Quantum Max Cut on a 4-regular graph with 10 vertices and 20 edges

On 10 qubits, hᵢⱼ = (1 − SWAPᵢⱼ)/2 projects on a singlet. Bound the top eigenvalue λ of Σ hᵢⱼ over the 20 edges 1–2, 1–3, 1–7, 1–10, 2–3, 2–4, 2–8, 3–4, 3–6, 4–5, 4–9, 5–6, 5–7, 5–9, 6–7, 6–10, 7–8, 8–9, 8–10, 9–10.

Bounds are rounded outwards (lower ones down, upper ones up). Percentages come from the printed bounds, and the share of λ that the matching achieves is rounded down.

Any state's score bounds λ from below. A maximum cut, {1,4,6,8,9} | {2,3,5,7,10}, misses 2–3, 4–9, 5–7, 8–9, and scores 16/2 as a product state. Singlets on the matching 1–10, 2–3, 4–9, 5–6, 7–8 leave 1/4 on the other edges, and score 5 + 15/4 = 8.75.

From above, a star of d edges has Σh ≤ (d+1)/2, so the positive parts of 2⟨h⟩ − 1 form a fractional matching. Its dual, yᵢ + yⱼ ≥ 1 with y = 1/2 on every vertex, gives λ ≤ (20 + 5)/2 = 12.5.

Squares of Hermitian operators are nonnegative, and expand by h² = h and {hᵢⱼ, hᵢₖ} = (hᵢⱼ + hᵢₖ − hⱼₖ)/2. Images are under (2 3)(5 9)(6 8)(7 10).
  (5 − 2(h₁,₂ + h₁,₃ + h₁,₇ + h₁,₁₀))² = 25 − 10(h₁,₂ + h₁,₃ + h₁,₇ + h₁,₁₀) − 2(h₂,₃ + h₂,₇ + h₂,₁₀ + h₃,₇ + h₃,₁₀ + h₇,₁₀), weight 21
  (6 − 2h₁,₂ − h₂,₃ − 3(h₂,₄ + h₂,₈))² = 36 − 13h₁,₂ − 7h₂,₃ − 18(h₂,₄ + h₂,₈) − h₁,₃ − 3(h₁,₄ + h₁,₈) − 1.5(h₃,₄ + h₃,₈) − 4.5h₄,₈, weight 7, 2 images
  (8 − 3h₁,₇ − 4(h₅,₇ + h₇,₈) − 2h₆,₇)² = 64 − 24h₁,₇ − 30(h₅,₇ + h₇,₈) − 17h₆,₇ − 6(h₁,₅ + h₁,₈) − 3h₁,₆ − 4(h₅,₆ + h₆,₈) − 8h₅,₈, weight 4, 2 images
  (7 − 4(h₂,₈ + h₇,₈) − 2h₈,₉ − h₈,₁₀)² = 49 − 26(h₂,₈ + h₇,₈) − 15h₈,₉ − 8(h₈,₁₀ + h₂,₇) − 4(h₂,₉ + h₇,₉) − 2(h₂,₁₀ + h₇,₁₀) − h₉,₁₀, weight 7, 2 images
  (3 − 2(h₂,₃ + h₂,₄ + h₃,₄))² = 9 − 6(h₂,₃ + h₂,₄ + h₃,₄), weight 28
  (3 − 2(h₄,₅ + h₄,₉ + h₅,₉))² = 9 − 6(h₄,₅ + h₄,₉ + h₅,₉), weight 51
  (3 − 2(h₅,₆ + h₅,₇ + h₆,₇))² = 9 − 6(h₅,₆ + h₅,₇ + h₆,₇), weight 30, 2 images
The weighted sum is ≥ 0, with constant 21×25 + 2×7×36 + 2×4×64 + 2×7×49 + 28×9 + 51×9 + 2×30×9 = 3478. Dropping non-edges, each coefficient of −h should reach 306:
  1–2, 1–3: 21×10 + 7×13 + 7×1 = 308
  1–7, 1–10: 21×10 + 4×24 = 306
  2–3: 21×2 + 2×7×7 + 28×6 = 308
  2–4, 3–4: 7×18 + 7×1.5 + 28×6 = 304.5, short by 1.5 each
  2–8, 3–6: 7×18 + 7×26 = 308
  4–5, 4–9: 51×6 = 306
  5–6, 8–9: 4×4 + 7×15 + 30×6 = 301, short by 5 each
  5–7, 9–10: 4×30 + 7×1 + 30×6 = 307
  5–9: 51×6 = 306
  6–7, 8–10: 4×17 + 7×8 + 30×6 = 304, short by 2 each
  6–10, 7–8: 4×30 + 7×26 = 302, short by 4 each
Since h ≤ 1, λ ≤ (3478 + 25)/306 < 11.4478.

Diagonalization certifies 10.57132 ≤ λ ≤ 10.57133. Measured from the lower end, the stars are 18% off and these squares 8.3%. At level k of a hierarchy, a semidefinite program finds the best sum of squares of degree-k polynomials in Paulis or swaps:
  Pauli level 1 (25 moments): λ ≤ 14.8590, 41% off
  swap level 1 (351 moments): λ ≤ 10.7565, 1.8% off
  Pauli level 2 (351 moments, 0.2 s): λ ≤ 10.6444, 0.69% off
  swap level 1 plus products of two edges (1888 moments, 6 s): λ ≤ 10.57133, <0.001% off

Uncertified ⟨h⟩ at swap level 1 (in brackets, the top eigenstate), for one edge of each symmetry class: 0.58 (0.61) on 1–2, 0.60 (0.58) on 1–7, 0.16 (0.05) on 2–3, 0.65 (0.70) on 2–4, 0.65 (0.63) on 2–8, 0.38 (0.27) on 4–5, 0.45 (0.40) on 5–6, 0.47 (0.40) on 5–7, 0.73 (0.89) on 5–9, 0.47 (0.51) on 6–7, 0.68 (0.71) on 6–10.

Total spin 5 scores 0. For each lower total spin S, the top eigenvalue, and its bound from swap level 1 with ⟨hS²⟩ = S(S+1)⟨h⟩ imposed:
  S = 4, irrep [9,1], dimension 10 − 1 = 9: 3.464; bound 3.512
  S = 3, irrep [8,2], dimension 45 − 10 = 35: 6.341; bound 6.554
  S = 2, irrep [7,3], dimension 120 − 45 = 75: 8.549; bound 8.780
  S = 1, irrep [6,4], dimension 210 − 120 = 90: 9.998; bound 10.221
  S = 0, irrep [5,5], dimension 252 − 210 = 42: 10.571; bound 10.738
Only S = 0 has a bound reaching λ.

By the printed squares alone, the matching achieves 8.75/11.4478 ≥ 76.4% of λ.